A bound from hypervirial identities for a quartic-plus-octic potential in five dimensions

(a) A particle in five dimensions has H = −∇² + V with V = 2r⁸ − 2r⁴ (ħ²/2m = 1). E₀ is its lowest energy. Bound E₀ from below using only the relations between the moments of an eigenstate.
(b) As in (a), with V = 4r⁸ − 2r⁴.

Bounds are rounded outwards (lower ones down, upper ones up). Gaps and percentages come from the rounded numbers as printed.

(a) The ground state has no node, so work among radial states. Here ∇²ψ = ψ″ + 4ψ′/r, with weight r⁴.

In an eigenstate the commutator of H with rⁿ⁺¹ d/dr averages to zero. Eliminating ψ′² by the equation of motion leaves E⟨rⁿ⟩ = ⟨rⁿV + rⁿ⁺¹V′/(2n + 2)⟩ − (n(n − 3)(n + 3)/(4(n + 1)))⟨rⁿ⁻²⟩. A combination of these reads E⟨w⟩ = ⟨wU⟩, and if its weight w(r) is positive then E ≥ inf U.

Here
  n = 2: E⟨r²⟩ = ⟨14r¹⁰/3 − 10r⁶/3 + 5/6⟩
The weight w = r² gives wU = 14r¹⁰/3 − 10r⁶/3 + 5/6, and
  r²(U − 3/5) = 14r¹⁰/3 − 10r⁶/3 − 3r²/5 + 5/6 = r²(r² − 2/3)²(14r⁴/3 + 56r²/9 + 26/9) + (88/81)(r² − 7/8)² + 7r²/405 + 1/648 ≥ 0
so E₀ ≥ 3/5 = 0.6.

Add
  n = 4: E⟨r⁴⟩ = ⟨18r¹²/5 − 14r⁸/5 − 7r²/5⟩
  n = 6: E⟨r⁶⟩ = ⟨22r¹⁴/7 − 18r¹⁰/7 − 81r⁴/14⟩
The weight w = r⁶ − 3r⁴ + 12r²/5 = r²(r² − 3/2)² + 3r²/20 gives wU = 22r¹⁴/7 − 54r¹²/5 + 302r¹⁰/35 + 42r⁸/5 − 8r⁶ − 81r⁴/14 + 21r²/5 + 2, and
  r²(5r⁴ − 15r² + 12)(U − 3) = 110r¹⁴/7 − 54r¹² + 302r¹⁰/7 + 42r⁸ − 55r⁶ + 225r⁴/14 − 15r² + 10 = (r² − 4/5)²[(r² − 3/2)²(110r⁶/7 + 128r⁴/7 + 449r²/70 + 125/18) + 16832r⁴/1575 + 9251r²/420] + 7001r⁶/7000 + 5121r⁴/35000 ≥ 0
so E₀ ≥ 3.

Upper bound. The mean energy of any trial state is at least E₀. The state ψ = e^(−ar²/2) has ⟨rⁿ⁺²⟩/⟨rⁿ⟩ = (n + 5)/(2a), and kinetic energy 5a/2. So ⟨H⟩ = 5a/2 + 3465/(8a⁴) − 35/(2a²), which has a minimum near a = 3.50, and a = 4 gives E₀ ≤ 10 + 3465/2048 − 35/32 = 21705/2048 < 10.60.

A more flexible state does better. Take ψ = (1 + 10r²/3)φ with φ = e^(−5r²/2), so that ψ′/φ = 5r/3 − 50r³/3. Averaging over the normalized φ², ⟨rⁿ⁺²⟩/⟨rⁿ⟩ = (n + 5)/10, so ⟨r²⟩ = 1/2, ⟨r⁴⟩ = 7/20, ⟨r⁶⟩ = 63/200, ⟨r⁸⟩ = 693/2000, ⟨r¹⁰⟩ = 9009/20000 and ⟨r¹²⟩ = 27027/40000. Then
  norm = ⟨100r⁴/9 + 20r²/3 + 1⟩ = 35/9 + 10/3 + 1 = 74/9
  kinetic = ⟨2500r⁶/9 − 500r⁴/9 + 25r²/9⟩ = 175/2 − 175/9 + 25/18 = 625/9
  potential = ⟨200r¹²/9 + 40r¹⁰/3 − 182r⁸/9 − 40r⁶/3 − 2r⁴⟩ = 3003/200 + 3003/500 − 7007/1000 − 21/5 − 7/10 = 4557/500
and E₀ ≤ (625/9 + 4557/500)/(74/9) < 9.56.

So 3.00 ≤ E₀ ≤ 9.56, a gap of 67% of the zero-point energy (9.80). Numerically (uncertified) E₀ ≈ 9.295. On the same scale the lower bounds 0.60 and 3.00 miss it by 89% and 64%, and the upper bounds 10.60 and 9.56 by 13% and 2.7%.

(b) Here
  n = 2: E⟨r²⟩ = ⟨28r¹⁰/3 − 10r⁶/3 + 5/6⟩
The weight w = r² gives wU = 28r¹⁰/3 − 10r⁶/3 + 5/6, and
  r²(U − 1) = 28r¹⁰/3 − 10r⁶/3 − r² + 5/6 = r²(r² − 1/2)²(28r⁴/3 + 28r²/3 + 11/3) + (4/3)(r² − 23/32)² + 37/256 ≥ 0
so E₀ ≥ 1.

Add
  n = 4: E⟨r⁴⟩ = ⟨36r¹²/5 − 14r⁸/5 − 7r²/5⟩
  n = 6: E⟨r⁶⟩ = ⟨44r¹⁴/7 − 18r¹⁰/7 − 81r⁴/14⟩
The weight w = r⁶ − 5r⁴/2 + 5r²/3 = r²(r² − 5/4)² + 5r²/48 gives wU = 44r¹⁴/7 − 18r¹² + 818r¹⁰/63 + 7r⁸ − 50r⁶/9 − 81r⁴/14 + 7r²/2 + 25/18, and
  r²(6r⁴ − 15r² + 10)(U − 4) = 264r¹⁴/7 − 108r¹² + 1636r¹⁰/21 + 42r⁸ − 172r⁶/3 + 177r⁴/7 − 19r² + 25/3 = (1083/100)(r² − 50/57)² + r⁴(r² − 1/2)²[(264/7)r²(r² − 3/2)² + (300/7)(r² − 91/90)² + 2636/189] + 37r⁶/42 + 8r⁴/525 ≥ 0
so E₀ ≥ 4.

Upper bound. The state ψ = e^(−ar²/2) has ⟨rⁿ⁺²⟩/⟨rⁿ⟩ = (n + 5)/(2a), and kinetic energy 5a/2. So ⟨H⟩ = 5a/2 + 3465/(4a⁴) − 35/(2a²), which has a minimum near a = 4.09, and a = 4 gives E₀ ≤ 10 + 3465/1024 − 35/32 = 12585/1024 < 12.30.

A more flexible state does better. Take ψ = (1 + 4r²)φ with φ = e^(−3r²), so that ψ′/φ = 2r − 24r³. Averaging over the normalized φ², ⟨rⁿ⁺²⟩/⟨rⁿ⟩ = (n + 5)/12, so ⟨r²⟩ = 5/12, ⟨r⁴⟩ = 35/144, ⟨r⁶⟩ = 35/192, ⟨r⁸⟩ = 385/2304, ⟨r¹⁰⟩ = 5005/27648 and ⟨r¹²⟩ = 25025/110592. Then
  norm = ⟨16r⁴ + 8r² + 1⟩ = 35/9 + 10/3 + 1 = 74/9
  kinetic = ⟨576r⁶ − 96r⁴ + 4r²⟩ = 105 − 70/3 + 5/3 = 250/3
  potential = ⟨64r¹² + 32r¹⁰ − 28r⁸ − 16r⁶ − 2r⁴⟩ = 25025/1728 + 5005/864 − 2695/576 − 35/12 − 35/72 = 10535/864
and E₀ ≤ (250/3 + 10535/864)/(74/9) = 82535/7104 < 11.62.

So 4.00 ≤ E₀ ≤ 11.62, a gap of 66% of the zero-point energy (11.6). Numerically (uncertified) E₀ ≈ 11.324. On the same scale the lower bounds 1.00 and 4.00 miss it by 89% and 63%, and the upper bounds 12.30 and 11.62 by 8.4% and 2.6%.